Classical Heisenberg spins on the Cairo pentagonal lattice, with J₁, J₂, J₃, J₄ and J₆

The infinite Cairo pentagonal lattice has sites (0,0), (4,4) of type A and (1,−3), (−3,−1), (3,1), (−1,3) of type B, repeated with periods (8,0) and (0,8), with metric R² = x² + y². Each site has a classical unit vector S in three dimensions, and H = Σ J Sᵢ·Sⱼ, counting each pair once, with couplings labelled by symmetry class.

class | R² | example | pairs per site
1 | 8 | (5,−1) to (3,1), B–B | 1/3
2 | 10 | (0,0) to (3,1), A–B | 4/3
3 | 20 | (3,1) to (−1,3), B–B | 4/3
4 | 26 | (0,0) to (1,5), A–B | 4/3
6 | 40 | (−3,−1) to (3,1), B–B | 2/3

Bound the ground-state energy per site, E₀, for (J₁, J₂, J₃, J₄, J₆) = (10, 7, −3, 3, −1), (3, 1, 1, 1, 1), (−10, 9, 6, 4, 2) and (8, −6, 3, 1, −1).

Decimal bounds are rounded outwards (lower ones down, upper ones up). Gaps come from the printed bounds.

The Luttinger–Tisza method relaxes |S| = 1 on every site to ⟨|S|²⟩ = 1 on average. The energy is then a quadratic form in Fourier modes, so E₀ ≥ min λ(k), where λ is the lowest eigenvalue of Λ = ½ Σ J e^(ik·r), summed over the separations r from one sublattice to another. Here k·r = ux + vy, and the sublattices are those of (0,0), (4,4), (3,1), (1,−3), (−1,3) and (−3,−1). The nonzero upper entries are
Λ₁₃ = (1/2)J₂ e^(i(3u+v)) + (1/2)J₄ e^(i(−5u+v))
Λ₁₄ = (1/2)J₂ e^(i(u−3v)) + (1/2)J₄ e^(i(u+5v))
Λ₁₅ = (1/2)J₂ e^(i(−u+3v)) + (1/2)J₄ e^(i(−u−5v))
Λ₁₆ = (1/2)J₂ e^(i(−3u−v)) + (1/2)J₄ e^(i(5u−v))
Λ₂₃ = (1/2)J₂ e^(i(−u−3v)) + (1/2)J₄ e^(i(−u+5v))
Λ₂₄ = (1/2)J₂ e^(i(−3u+v)) + (1/2)J₄ e^(i(5u+v))
Λ₂₅ = (1/2)J₂ e^(i(3u−v)) + (1/2)J₄ e^(i(−5u−v))
Λ₂₆ = (1/2)J₂ e^(i(u+3v)) + (1/2)J₄ e^(i(u−5v))
Λ₃₄ = Λ₅₆ = (1/2)J₃(e^(i(−2u+4v)) + e^(i(−2u−4v)))
Λ₃₅ = Λ₄₆ = (1/2)J₃(e^(i(4u+2v)) + e^(i(−4u+2v)))
Λ₃₆ = (1/2)J₁ e^(i(2u−2v)) + (1/2)J₆(e^(i(2u+6v)) + e^(i(−6u−2v)))
Λ₄₅ = (1/2)J₁ e^(i(−2u−2v)) + (1/2)J₆(e^(i(6u−2v)) + e^(i(−2u+6v)))

Symmetric points of the zone, with some exact eigenvalues, are:
k₁ = (0°, 0°): (−J₁ − 2J₆)/2 (×2), (J₁ − 4J₃ + 2J₆)/2, 0, and two more
k₂ = (22.5°, 0°)
k₃ = (22.5°, 22.5°): (J₁ − 2J₆)/2 (×2), and four more

For (10, 7, −3, 3, −1), in terms of each class's mean C = ⟨Sᵢ·Sⱼ⟩, the energy per site is E = (10/3)C₁ + (28/3)C₂ − 4C₃ + 4C₄ − (2/3)C₆ ≥ −64/3. A squared sum of the spins a, b, c, … of a cluster is never negative, and averaging it over the cluster's symmetry images constrains these means. Brackets give the classes of its pairs. Elaborate squares can do better than simple ones, but are listed only where they match the best bound from λ.
On the triangle a (3,1), b (−1,3), c (1,5) [bc in class 1; ab, ac in 3], ⟨|b + c − 2a|²⟩ = 6 + 2C₁ − 8C₃, so L₁ = 3 + C₁ − 4C₃ ≥ 0.
On the triangle a (5,−1), b (0,0), c (3,1) [ac in 1; bc in 2; ab in 4], ⟨|a + 2b + c|²⟩ = 6 + 2C₁ + 4C₂ + 4C₄, so L₂ = 3 + C₁ + 2C₂ + 2C₄ ≥ 0.
On (0,0), (3,1), (−1,3) [ab, ac in 2; bc in 3], ⟨|2a + b + c|²⟩ = 6 + 8C₂ + 2C₃, so L₃ = 3 + 4C₂ + C₃ ≥ 0. So E + 44/3 = (4/3)L₁ + 2L₂ + (4/3)L₃ + (2/3)(1 − C₆) ≥ 0.
In floating point, λ = −15.1774, −9.0590, −8 at the symmetric points. The least found is −15.1774, at k₁. That is weaker than the bound so far. The eigenvector at (0°, 0°) would need |S|² = (1.394, 1.394, 0.803, 0.803, 0.803, 0.803) on the sublattices.
Lyons and Kaplan fix ⟨|S|²⟩ on each type of site, so a shift of Λ’s diagonal that sums to zero costs unit spins nothing. Adding 16/3 on A and −8/3 on B lifts the least λ to −44/3, at k₁.
Collinear spins at azimuth k·r + φ on the site at r (one φ for each sublattice), with k = (0°, 0°), φ = (0°, 0°, 180°, 180°, 180°, 180°), all at polar angle 90° (as whenever none is given), have C = (1, −1, 1, −1, 1) and E = −44/3. So E₀ = −44/3. Relative to the size of the upper bound, the gaps were 45% (bonds) and 0 (squares).

For (3, 1, 1, 1, 1), E = C₁ + (4/3)C₂ + (4/3)C₃ + (4/3)C₄ + (2/3)C₆ ≥ −17/3.
On the square a (1,−3), b (−3,−1), c (3,1), d (−1,3) [ab, ac, bd, cd in 3; ad, bc in 6], ⟨|a + b + c + d|²⟩ = 4 + 8C₃ + 4C₆, so L₄ = 1 + 2C₃ + C₆ ≥ 0.
On the sites of L₂, L₅ = ⟨|a + b + c|²⟩ = 3 + 2C₁ + 2C₂ + 2C₄ ≥ 0.
On a (0,0), b (3,1), c (−1,3), d (1,5) [cd in 1; ab, ac in 2; bc, bd in 3; ad in 4], L₆ = ⟨|2a + b + c + d|²⟩ = 7 + 2C₁ + 8C₂ + 4C₃ + 4C₄ ≥ 0.
On (−3,−1), (0,0), (3,1) [ab, bc in 2; ac in 6], L₇ = ⟨|a + b + c|²⟩ = 3 + 4C₂ + 2C₆ ≥ 0. So E + 13/5 = (3/5)L₄ + (7/15)L₅ + (1/30)L₆ + (1/30)L₇ + (4/15)(1 + C₄) ≥ 0.
Here λ = −5/2, −1.9204, −1/2 at the symmetric points. The least found is −2.5016, at k = (2.5°, 2.5°). A grid of N steps along each reciprocal period misses at most B(2π/N)²/8, where B sums bounds on Λ's second derivatives in those phases. With B = 2, the grids N = 8, 64, 8192 (refined only where needed, in interval arithmetic) have the least λ = −5/2, −2.5016, −2.501595, and so prove E₀ ≥ −2.66, −2.5041, −2.5016, in 2 s. The eigenvector there would need |S|² = (0.06, 0.06, 0.02, 2.92, 2.92, 0.02) on the sublattices.
Adding −8/11 on A and 4/11 on B lifts the least λ to −2.2978, at k = (6.3°, 6.3°). With B = 2, the grid N = 8192 has the least λ = −2.2978, and so proves E₀ ≥ −2.2979, in 0.3 s. The eigenvector there would need |S|² = (1.00, 1.00, 0.19, 1.81, 1.81, 0.19) on the sublattices.
Coplanar spins with k = (0°, 8.9°), φ = (0°, 0°, 106.5°, 106.5°, −106.5°, −106.5°) have C = (−0.63203, −0.12593, −0.07596, −0.65178, −0.78466) and E ≤ −2.2933. So −2.2979 ≤ E₀ ≤ −2.2933. The gaps were 147% (bonds), 13% (squares), 9.1% (Luttinger–Tisza) and 0.20% (Lyons–Kaplan).

For (−10, 9, 6, 4, 2), E = −(10/3)C₁ + 12C₂ + 8C₃ + (16/3)C₄ + (4/3)C₆ ≥ −30.
On the sites of L₆, L₈ = ⟨|a + b − c + 2d|²⟩ = 7 − 4C₁ + 2C₃ + 4C₄ ≥ 0.
On (0,0), (3,1), (1,5) [ab in 2; bc in 3; ac in 4], L₉ = ⟨|a + b + c|²⟩ = 3 + 2C₂ + 2C₃ + 2C₄ ≥ 0.
On the centred square a (1,−3), b (−3,−1), c (0,0), d (3,1), e (−1,3) [ac, bc, cd, ce in 2; ab, ad, be, de in 3; ae, bd in 6], ⟨|a + b + 2c + d + e|²⟩ = 8 + 16C₂ + 8C₃ + 4C₆, so L₁₀ = 2 + 4C₂ + 2C₃ + C₆ ≥ 0. So E + 15 = (2/3)L₃ + (5/6)L₈ + L₉ + (11/6)L₁₀ + (1/2)(1 − C₆) ≥ 0.
Here λ = −15, −12.4738, −7 at the symmetric points. The least found is −15, at k₁. The eigenvector at (0°, 0°) would need |S|² = (0, 0, 3/2, 3/2, 3/2, 3/2) on the sublattices.
Adding −8/13 on A and 4/13 on B lifts the least λ to −14.6963, at k₁. With B = 277/32, the grid N = 8192 has the least λ = −14.6963, and so proves E₀ ≥ −14.6964.
Coplanar spins with k = (0°, 0°), φ = (0°, 0°, −122.8°, 122.8°, 122.8°, −122.8°) have C = (1, −0.54171, −0.41310, −0.54171, 1) and E ≤ −14.6944. So −14.6964 ≤ E₀ ≤ −14.6944. The gaps were 104% (bonds), 2.1% (squares) and 0.014% (Lyons–Kaplan).

For (8, −6, 3, 1, −1), E = (8/3)C₁ − 8C₂ + 4C₃ + (4/3)C₄ − (2/3)C₆ ≥ −50/3.
On a (5,−1), b (0,0), c (−1,3), d (1,5) [cd in 1; bc in 2; ab, bd in 4; ac, ad in a further class 7, with R² = 52], L₁₁ = ⟨|a + 2b − c + d|²⟩ = 7 − 2C₁ − 4C₂ + 8C₄ ≥ 0.
On the sites of L₃, L₁₂ = ⟨|b + c − a|²⟩ = 3 − 4C₂ + 2C₃ ≥ 0.
On a (1,−3), b (−5,1), c (3,1), d (−1,3), e (1,5) [de in 1; ac, bd, cd, ce in 3; ad in 6; ab, be in 7; ae, bc in a further class 9, with R² = 64], ⟨|b + c + 2d + e − a|²⟩ = 8 + 4C₁ + 8C₃ − 4C₆, so L₁₃ = 2 + C₁ + 2C₃ − C₆ ≥ 0. So E + 31/3 = (1/6)L₁₁ + (11/6)L₁₂ + (1/6)L₁₃ + (17/6)(1 + C₁) + (1/2)(1 − C₆) ≥ 0.
Here λ = −3.8815, −7.3663, −9.9330 at the symmetric points. The least found is −9.9330, at k₃. With B = 139/32, the grids N = 8, 64, 8192 each have the least λ = −9.9330, and so prove E₀ ≥ −10.27, −9.9383, −9.9331.
Adding −1/25 on A and 1/50 on B leaves the least λ at about −9.9330, at k₃. With B = 139/32, the grid N = 8192 has the least λ = −9.932998, and so proves E₀ ≥ −9.9330.
Coplanar spins with k = (22.5°, 22.5°), φ = (0°, 90°, −135°, 90°, 0°, 45°) have C = (−1, 0.7071, 0, −0.7071, 1) and E ≤ −9.9329. So −9.9330 ≤ E₀ ≤ −9.9329. The gaps were 68% (bonds), 4.0% (squares), 0.0020% (Luttinger–Tisza, all from the grid and rounding) and 0.0010% (Lyons–Kaplan, all from the grid and rounding).